The vertical singlet–triplet gap of diaminomaleonitrile, by partitioning

Diaminomaleonitrile, C₄H₄N₄, has the SMILES N#C/C(N)=C(/N)C#N, whose order numbers its heavy atoms. It is held planar, with these (y, z) in Å and their images under y → −y: N1 (−2.05, −2.34), C2 (−1.41, −1.37), C3 (−0.69, −0.14), N4 (−1.47, 1.00), H on N4 (−1.07, 1.93), H on N4 (−2.47, 0.93). Ĥ is the Coulomb Hamiltonian of 10 π electrons (46 more are frozen) in 8 orbitals: π₁² π₂² π₃² π₄² π₅² of Hartree–Fock (RHF) in cc-pVDZ, and the 3 virtual π combinations closest to the STO-3G space. Its rounded integrals define a finite-basis problem, not the continuum one. Energies are in mEh, with totals counted from E(RHF) = −371.569 Eh. The Fock levels are π₁ −604 (24% each on C3 and C5), π₂ −521 (20% each on N4 and N6), π₃ −477 (20% each on N1 and N8), π₄ −464 (23% each on N4 and N6), π₅ −304 (22% each on C3 and C5), π₆ 152 (23% each on C3 and C5), π₇ 339 (27% each on C2 and C7) and π₈ 437 (20% each on C3 and C5). Percentages are uncertified weights of orbitals on atoms and, below, of vectors in excitations i → a of the RHF determinant (only the largest are listed). The active orbitals are then relaxed to minimize the mean energy of the two states below (CASSCF), and keep their names.

Bound G = E(triplet) − E(singlet) between the lowest states of each spin in these orbitals (labels in C₂v), from growing sets of perturbatively selected configurations. Bounds are rounded outwards. Widths are taken from the printed bounds; other table entries, intermediate steps and diagnostics use unrounded values.

As an exception, the bounds on G come from the printed bounds on the two energies. The Ritz bound U is rounded up.

Each set starts from the heaviest configuration in its spin's lowest state, as found by an untimed diagonalization. The kept configurations give a Ritz bound U, with residual r. Replacing Ĥ's block among the others by anything smaller gives a lower bound, as a small Schur complement. Two choices are a flat floor q, and a scaled diagonal U + κ(D − U), with D each configuration's mean energy. The best q and κ are found from that whole block, and proved by Cholesky factorizations. For small r, the scaled bound is usually about U − e₂/κ, where e₂ = Σr²/(D − U) is the second-order correction.

The singlet (600 ¹A₁ states) starts from RHF's occupations. Its largest second-order terms are 10.3 (π₅² → π₆²), 4.14 (π₃ π₄ → π₇ π₈) and 4.11 (π₂ π₃ → π₆ π₇). With a residual norm of 260.76 and q = 206, the flat bound is 104.19 − √(101.81² + 260.76²) ≈ −175.8.
kept | ms | U | ‖r‖ | q | flat bound | e₂ | κ | scaled bound | state that limits κ
1 | 130 | 2.4 | 261 | 206 | −175.8 | 66.3 | 0.29 | −145.7 | 20% π₃ π₅ → π₆²
6 | 120 | −14.2 | 252 | 229 | −182.7 | 55.0 | 0.33 | −146.0 | 21% π₃ π₅ → π₆²
16 | 120 | −37.1 | 215 | 250 | −169.3 | 36.7 | 0.38 | −127.9 | 21% π₃ π₅ → π₆²
50 | 110 | −70.8 | 121 | 330 | −112.0 | 8.70 | 0.47 | −90.8 | 5.8% π₃ π₄ π₅ → π₆ π₇²
123 | 130 | −78.8 | 67.0 | 659 | −86.0 | 2.02 | 0.49 | −83.5 | 6.2% π₂ π₄ π₅ → π₆² π₇
271 | 270 | −80.92 | 30.6 | 675 | −82.34 | 0.396 | 0.62 | −81.61 | 9.7% π₁ π₃ π₄ → π₆ π₇²
With 123 kept, the scaled bound is 2.1 under the uncertified −81.384, and the flat one 4.6. Plain U − e₂ is no bound: with 1 kept it gives −63.9, above that −81.384.

The triplet (768 ³B₂ states) starts from π₅ → π₆. Its largest second-order terms are 16.3 (π₅ → π₈), 7.56 (π₁ → π₆) and 4.21 (π₃ π₄ π₅ → π₆ π₇ π₈). With a residual norm of 250.24 and q = 176, the flat bound is 148.02 − √(27.98² + 250.24²) ≈ −103.8.
kept | ms | U | ‖r‖ | q | flat bound | e₂ | κ | scaled bound | state that limits κ
1 | 260 | 120.1 | 250 | 176 | −103.8 | 78.1 | 0.14 | −72.2 | 43% π₃ → π₆
6 | 240 | 93.5 | 232 | 197 | −94.6 | 47.8 | 0.24 | −39.5 | 46% π₃ → π₆
19 | 210 | 82.4 | 219 | 209 | −106.7 | 39.9 | 0.28 | −33.6 | 44% π₃ → π₆
66 | 210 | 53.2 | 164 | 477 | −12.1 | 19.7 | 0.43 | 6.5 | 7.8% π₃ π₄ → π₇²
160 | 330 | 33.6 | 84.4 | 589 | 17.4 | 3.97 | 0.54 | 25.1 | 6.2% π₂ π₃ → π₇²
354 | 720 | 29.6 | 43.2 | 609 | 25.7 | 0.835 | 0.59 | 27.9 | 5.4% π₂ π₄ π₅² → π₆² π₇ π₈
With 160 kept, the scaled bound is 3.4 under the uncertified 28.469, and the flat one 11. Plain U − e₂ is no bound: with 1 kept it gives 42.0, above that 28.469. Ignoring the signs outside the kept 160, as Gershgorin's discs do, would cut κ from 0.54 to −0.58.

Factorizations show that no other symmetry of either spin in this space falls below its bound. Row by row, with the better lower bound, G lies in [−74.6, 265.8], [−25.3, 239.5], [3.5, 210.3], [77.3, 144.0], [103.9, 117.1] and [108.82, 111.21]. The last is [2.961, 3.027] eV, with a width of 2.2% of the uncertified |G| = 109.9 mEh. In this space the singlet is lower, as row 3 is the first to show.

Varying C3–C5 (moving its two sides rigidly), with new orbitals and about 45% kept:
C3–C5 | singlet | energy | triplet | energy | G
1.20 Å | ¹A₁, 91% RHF's occupations | [−42.88, −42.38] | ³B₂, 80% π₅ → π₆ | [118.8, 120.5] | [161.18, 163.38]
1.38 Å | ¹A₁, 89% RHF's occupations | [−81.61, −80.92] | ³B₂, 85% π₅ → π₆ | [27.9, 29.6] | [108.82, 111.21]
1.50 Å | ¹A₁, 87% RHF's occupations | [−66.88, −66.07] | ³B₂, 86% π₅ → π₆ | [15.0, 16.9] | [81.07, 83.78]
1.70 Å | ¹A₁, 82% RHF's occupations | [−15.89, −14.98] | ³B₂, 88% π₅ → π₆ | [32.4, 34.1] | [47.38, 49.99]

So G falls at each step from 1.20 Å to 1.70 Å.